Boundary terms in a cluster bound for the Hubbard model on the chain at n = 1

Spin-½ electrons move on an infinite one-dimensional lattice. The bonds are j–(j+1). Each site has two bonds.

  H = −Σ_bonds t T_ij + Σ_sites (U/2) q_i²,

with T_ij = Σ_σ (c†_iσ c_jσ + h.c.) and q_i = n_i − 1. Here t = 1 and U = 2. There is n = 1 electron per site, and e is the ground-state energy per site.

Take 6 consecutive sites, numbered 1 to 6. Which equalities between the means of equivalent operators raise its lower bound on e most, starting from equal weights?

Bounds are rounded outwards (lower ones down, upper ones up). Gaps and percentages come from the printed numbers.

Averaging a ground state over the lattice's symmetries keeps its energy and gives equivalent terms equal means. So if a cluster operator h has the same total coefficient, for each type of term, as one cell of H, then e = ⟨h⟩, which is at least the lowest level λ of h over all sectors of particle number and Sᶻ. Particle–hole symmetry makes a chemical potential unnecessary. A cluster's means refer to the lowest state of h, or to a mixture if there are several. The cluster has the bonds 12 23 34 45 56. Equal weights give
  h = −0.2(T_12 + T_23 + T_34 + T_45 + T_56) + (1/6)(q_1² + q_2² + q_3² + q_4² + q_5² + q_6²),
and e ≥ −0.9755. The largest sector has 400 states. Some of the means that should agree are (uncertified)
  q_1² 0.312, q_2² 0.362, q_3² 0.363;
  T_12 1.640, T_23 0.913, T_34 1.499.

Upper bounds come from trial states. Uncorrelated sites, filled at random so as to minimize just the on-site terms, have energy 0. A Hartree–Fock state in a doubled cell (local spins up to 0.17, hardly any net spin) gives e ≤ −0.7825. Matrix-product states of bond dimension 16, 40 and 100 give e ≤ −0.8403, −0.8438 and −0.8442. A gap is the distance from a lower bound to −0.8442, relative to the energy 0.8442 gained over the uncorrelated sites.

If operators F and G are equivalent in the lattice, a multiple of F − G may be added to h, and the best one forces ⟨F⟩ = ⟨G⟩. Below, operators are averaged over the permutations generated by (1 6)(2 5)(3 4). We write S_i for the spin at i, X_ij = Σ_σ (c†_iσ c_jσ + h.c.)(n_i,−σ − ½) and Y_ij = Σ_σ (c†_iσ c_jσ + h.c.)(n_i,−σ − n_j,−σ)². For the five types of operator whose means disagree most, among simple ones on up to three orbitals, imposing just the most violated relation gives
  Y_12 − Y_23, with mean 0.870: e ≥ −0.9391;
  T_12 − T_23, with mean 0.727: e ≥ −0.9424;
  T_25 − T_14, with mean 0.504: e ≥ −0.9598;
  q_2² T_56 − q_1² T_45, with mean 0.308: e ≥ −0.9384;
  q_3² T_12 − q_1² T_23, with mean 0.300: e ≥ −0.9450.
Each step below makes such trials and keeps the best, reoptimizing all coefficients.
step | F | G | ⟨F⟩, ⟨G⟩ before | both after | lower bound | its rise as a share of the starting gap
1 | q_2² T_56 | q_1² T_45 | 0.591, 0.283 | 0.449 | −0.9384 | 28%
2 | T_25 | T_14 | −0.221, −0.754 | −0.546 | −0.9198 | 14%
3 | S_2·S_3 | S_1·S_2 | −0.193, −0.319 | −0.252 | −0.9129 | 5.3%
4 | X_13 | X_24 | 0.090, 0.003 | 0.022 | −0.9047 | 6.2%
5 | q_1² T_25 | q_2² T_36 | −0.181, −0.226 | −0.217 | −0.9034 | 1.0%
6 | q_3² T_56 | q_1² T_34 | 0.467, 0.439 | 0.460 | −0.9030 | 0.3%
7 | q_3² q_4² | q_2² q_3² | 0.193, 0.182 | 0.185 | −0.9027 | 0.2%
8 | X_31 | X_35 | 0.022, 0.012 | 0.017 | −0.9025 | 0.2%
9 | Y_25 | Y_14 | −0.339, −0.351 | −0.346 | −0.9024 | 0.1%

At step 4 the largest mismatch, 0.091 between Y_12 and Y_34, would have gained 0.0019, against 0.0082 for the one kept. Steps 1, 2, 3, 4, 5, 6, 7, 8 and 9 bring in operators that h did not contain. Rounded to three decimals, the final certificate adds to h
  0.074(q_2² T_56 − q_1² T_45) + 0.045(T_25 − T_14) + 0.206(S_2·S_3 − S_1·S_2) + 0.153(X_13 − X_24) + 0.032(q_1² T_25 − q_2² T_36) + 0.039(q_3² T_56 − q_1² T_34) + 0.089(q_3² q_4² − q_2² q_3²) + 0.035(X_31 − X_35) + 0.018(Y_25 − Y_14).
With 0, 1, 2, … electrons the lowest levels are about 1.00, 0.43, −0.06, −0.50, −0.858, −0.884, −0.902, −0.884, −0.858, −0.50, −0.06, 0.43, 1.00. The proved minimum gives e ≥ −0.9024.

Optimizing the weights of H's terms imposes 4 relations and gives −0.9017. Whole families, with P_ij = c†_i↑ c†_i↓ c_j↓ c_j↑ + h.c., S_ij = ½ c†_i σ c_j + h.c. (σ being the Pauli matrices) and R_kij = c†_k↑ c†_k↓ (c_i↓ c_j↑ + c_j↓ c_i↑) + h.c., add to that:
family | more relations | lower bound | share of that gap closed
+ the families on up to two orbitals together | 24 | −0.9016 | 0.2%
+ the families on up to three orbitals together | 62 | −0.9016 | 0.2%
The families S_i·S_j, S_k·S_ij, q_k² S_i·S_j, X_ij, q_k T_ij, R_kij, q_k² T_ij, Y_ij, q_i² q_j², T_ij, q_i q_j and P_ij, with 62 relations in all, gain next to nothing alone and have no row. The last row took 0.4 s from a warm start, and the nine chosen relations reach 99% of its gain over their starting point.

The gap 0.0574 of the best bound splits among the terms of H by the difference of their uncertified means:
term | coefficient per site | mean in the bound | in the best trial state | part of the gap
q_i² | 1 | 0.362 | 0.351 | −0.011
T_ij | −1 | 1.263 | 1.195 | 0.068

Result: −0.9016 ≤ e ≤ −0.8442, a gap of 6.8%. The lower bound comes from adding the families on up to two orbitals together, by a separate certificate that is not shown. The best mean-field energy found, −0.7825, is too high by 0.0617 to 0.1191.